A moment bootstrap for the t–J model on the diamond chain at n = 5/6

Spin-½ electrons move on an infinite one-dimensional lattice with sites A, B and C in each cell, and the operators c are projected so that no site is doubly occupied. Each cell's bonds, with the far end's cell offset in brackets, are A–B, A–C, B–A(1), C–A(1). Coordination numbers are 4 for A, and 2 for B and C.

  H = Σ_bonds [−t T_ij + J(S_i·S_j − (1/4) n_i n_j)],

with T_ij = Σ_σ (c†_iσ c_jσ + h.c.), n_i = n_i↑ + n_i↓ and S_i the spin at i. Here t = 1 and J = 1. There are n = 5/6 electrons per site, or 5/2 per cell, and e is the ground-state energy per site. Which families of operators raise the lower bound on e most?

Bounds on e are rounded outwards (lower ones down, upper ones up). Gaps and percentages come from the rounded bounds.

For any operators O_a, the matrix ⟨O_a† O_b⟩ is positive semidefinite. The expectation values (moments) of a ground state averaged over the symmetries of H obey this. So the least energy of all symmetric moments that do, and that have the given density, is a lower bound, which a sum of squares certifies. Sites are named by position, so B1 is site B of cell 1. The equations of motion
  [c↑(A1), H] = −[c↑(B0) + c↑(C0) + c↑(B1) + c↑(C1)] − 0.25 [n(B0) + n(C0) + n(B1) + n(C1)] c↑(A1) + 0.5([S(B0) + S(C0) + S(B1) + S(C1)]·σ c(A1))↑ + 0.5 n(A1) [c↑(B0) + c↑(C0) + c↑(B1) + c↑(C1)] − (S(A1)·σ [c(B0) + c(C0) + c(B1) + c(C1)])↑,
  [c↑(B0), H] = −[c↑(A0) + c↑(A1)] − 0.25 [n(A0) + n(A1)] c↑(B0) + 0.5([S(A0) + S(A1)]·σ c(B0))↑ + 0.5 n(B0) [c↑(A0) + c↑(A1)] − (S(B0)·σ [c(A0) + c(A1)])↑
suggest which O to try, with σ the Pauli matrices.

Positive density matrices on single bonds, kept throughout, give e ≥ −1.3334. At that optimum the amplitudes g = ⟨c†_i↑ c_j↑⟩ around site A have Σg² = 4 × 0.083² ≈ 0.028, within Pauli's limit ⟨n↑⟩(1 − ⟨n↑⟩) = 0.417 × 0.583 ≈ 0.243. Operators are taken from windows: those of radius 0 to 7, counted in bonds, around the sites A0 B0 hold 2, 6, 9, 12, 15, 18, 21 and 24 sites. Taking as O every c_i and c†_i in the largest window gains nothing at this precision. That optimum has Σg² = 4 × 0.083² ≈ 0.028. The site is empty, spin up or spin down with probabilities 0.1667, 0.41665 and 0.41665, and Cauchy–Schwarz limits Σg² to 0.1667 × 0.41665 ≈ 0.069.

Upper bounds come from trial states. Uncorrelated sites, filled at random, have energy −25/108. A Fermi sea with one fixed spin direction on each site in a doubled cell (a net spin of 0.08 per site, densities that differ by up to 0.73 on equivalent sites) gives e ≤ −0.6417. Matrix-product states of bond dimension 16, 40 and 100 give e ≤ −0.8560, −0.8577 and −0.8588. Large domains of trial states with densities 2/3 and 1 give e ≤ −0.8620. A gap is the distance from a lower bound to −0.8620, relative to the energy −25/108 + 0.8620 ≈ 0.6305 gained over the uncorrelated sites.

Each round now tries every remaining family and keeps the best. One-site operators fill the window of radius 5, and the others that of radius 4, which has 18 bonds. Here a pair i, j is a bond; a triple i, j, k is any three connected sites; l is two bonds from i; ñ_i = n_i − 2/3. Adjoints and all spin components are included. The 5-site ρ is the density matrix of the sites A0 B0 C0 A1 B1. A ground state also has ⟨[H, O]⟩ = 0, which is tried for number-conserving O of low degree whose equation needs no new moments. Trials above a size limit were skipped. Each entry is the rise of the rounded lower bound, in percent of the distance 0.4714 from −1.3334 to the upper bound, and 0 stands for anything under 0.05.
family | new moments at first | round 1 | round 2 | round 3 | round 4
{n_i, S_i, c†_i c_j} | 189 | 12.4 | 0.3 | 0 | 0
c_i c_j | 50 | 0 | 0.1 | 0 | 0
ñ_i c_j | 147 | 0 | 0.1 | 2.9 | not tried
S_i c_j | 220 | 77.9 | 4.6 | kept | kept
S_i S_j | 70 | 48.6 | 0 | 0 | 0
c_i c_j c_k | 420 | 0 | 0 | 0 | not tried
S_i c_l | 380 | 0 | 1.1 | 3.1 | kept
5-site ρ | 523 | 82.6 | kept | kept | kept
⟨[H, O]⟩ = 0 | 0 | no equations | 0.7 | 1.3 | 0.6
Once S_i c_j is in, the gain from ñ_i c_j grows from 0.1% to 2.9%. Once S_i c_j is in, the gain from S_i c_l grows from 1.1% to 3.1%. Most of what S_i c_j offered in round 1 is also supplied by 5-site ρ. Most of what S_i S_j offered in round 1 is also supplied by 5-site ρ.

In the ladder each row adds to those above it. The last columns are some uncertified means at one optimum. Sums and limits use their unrounded values.
added | moments | largest matrix | seconds for this solve alone | lower bound | gap | T_ij | S_i·S_j | n_i n_j | Σg² | its Cauchy–Schwarz limit
bonds only | 5 | 2 | <0.1 | −1.3334 | 75% | 0.333 | −0.500 | 0.667 | 0.028 | 0.069
c_i | 34 | 24 | <0.1 | −1.3334 | 75% | 0.333 | −0.500 | 0.667 | 0.028 | 0.069
5-site ρ | 557 | 30 | 0.5 | −0.9439 | 13% | 0.256 | −0.280 | 0.686 | 0.016 | 0.070
S_i c_j | 731 | 60 | 0.9 | −0.9223 | 9.6% | 0.263 | −0.258 | 0.683 | 0.017 | 0.072
S_i c_l | 1362 | 110 | 5 | −0.9076 | 7.2% | 0.263 | −0.247 | 0.680 | 0.017 | 0.074
⟨[H, O]⟩ = 0 | 1362 | 110 | 4 | −0.9046 | 6.8% | 0.260 | −0.249 | 0.678 | 0.017 | 0.076
all the others at once | 2326 | 146 | 9 | −0.8974 | 5.6% | 0.265 | −0.239 | 0.677 | 0.018 | 0.075
A spin with four neighbours has Σ_j S_i·S_j ≥ −1.5. In the row 'c_i', site A holds a spin with probability 0.833, which allows −1.250, yet the sum is −2.000. The later rows respect this to 0.01 at that site.

From the bound −0.9046 after round 4, leaving out S_i c_j costs 0.0328; c_i costs 0.0239; 5-site ρ costs 0.0164; S_i c_l costs 0.0117; ⟨[H, O]⟩ = 0 costs 0.0030.

The gap 0.0354 of the best bound splits among the terms of H by the difference of their uncertified means:
term | coefficient per site | mean in the bound | in the best trial state | part of the gap
T_ij | −4/3 | 0.2648 | 0.2414 | 0.031
S_i·S_j | 4/3 | −0.2390 | −0.2324 | 0.009
n_i n_j | −1/3 | 0.6770 | 0.6909 | −0.005

Result: −0.8974 ≤ e ≤ −0.8620, a gap of 5.6%. The best single-domain mean-field energy found, −0.6417, is too high by 0.2203 to 0.2557.